Gap of a frustration-free condensate with 4 modes

N bosons with annihilators a, b, c, d have the Hamiltonian H/N, where H = B₁†B₁ + B₂†B₂ + B₃†B₃ + B₄†B₄ + B₅†B₅ + B₆†B₆ + B₇†B₇ and
B₁ = 2a² − ac
B₂ = 4a² − b²
B₃ = 4a² − bc
B₄ = 2ac − b²
B₅ = 2ac − c²
B₆ = b² − 2bd
B₇ = c² − 4d²
Bound the least nonzero level Δ as N → ∞.

All bounds are rounded outwards (lower ones down, upper ones up). The percentage width comes from the printed bounds.

H is a sum of positive terms hᵢⱼ, one for each pair of particles. On monomials in the creation operators it acts by differentiation, and is an integer matrix. Two particles: H = [[72,−2,−8,−4,0,0,0], [−4,9,−4,0,0,−4,0], [−8,−2,6,0,−2,0,0], [−8,0,0,1,0,0,0], [0,0,−4,0,4,0,0], [0,−2,0,0,0,4,−8], [0,0,0,0,0,−8,32]] on a²,ac,b²,bc,bd,c²,d²; and H = 0 on any other pair. So a pair term has norm at most 73.489.

Upper bounds. A condensate φ on which every B vanishes has zero energy. Move one boson to an eigenvector of the weighted sum of ∇B∇Bᵀ/|φ|². That state is an eigenstate of H/N up to an error of order 1/√N, so each nonzero eigenvalue x is at least Δ. For example, by amplitudes a:b:c:d,
1:2:2:1 has [[164,−64,−18,0], [−64,40,−4,−8], [−18,−4,29,−32], [0,−8,−32,80]]/10, x(50x³ − 1565x² + 12796x − 23328) = 0, so Δ ≤ 2.558.

Lower bounds. H² sums products of pair terms that coincide (≥ 0), share one particle (T) or are disjoint (R ≥ 0). If T + tR ≥ κH for n particles and some fixed t, averaging over the n-subsets of N particles gives T + tR(n − 3)/(N − 3) ≥ κH(N − 2)/(n − 2). For large N the left side is at most H², so Δ ≥ κ/(n − 2).

Lower bounds on Δ as n grows. Knabe's version uses only the n-particle gap ε and the pair term's norm, and the other columns are κ/(n − 2):
n | largest matrix | gap ε of H ≥ | Knabe (ε − 73.489)/(n − 2) | t = 0 | t = 1 | t = 100 | seconds
3 | 20 | 0.8859 | none | fails (≈ −13) | fails (≈ −13) | fails (≈ −13) | 0.02
4 | 35 | 2.608 | none | fails (≈ −5.3) | fails (≈ −5.0) | fails (≈ −2.7) | 0.03
5 | 56 | 5.086 | none | fails (≈ −2.7) | fails (≈ −1.4) | 2.43 | 0.03
7 | 120 | 11.82 | none | fails (≈ −0.77) | 0.976 | 2.521 | 0.06
10 | 286 | 20.59 | none | fails (≈ −0.13) | 1.64 | 2.539 | 0.3

So 2.539 ≤ Δ ≤ 2.558, a width of 0.74% of the upper bound. A worst state (uncertified) at n = 10, t = 100 has mean composition 10:40:40:10%, against 10:40:40:10% for the best condensate above.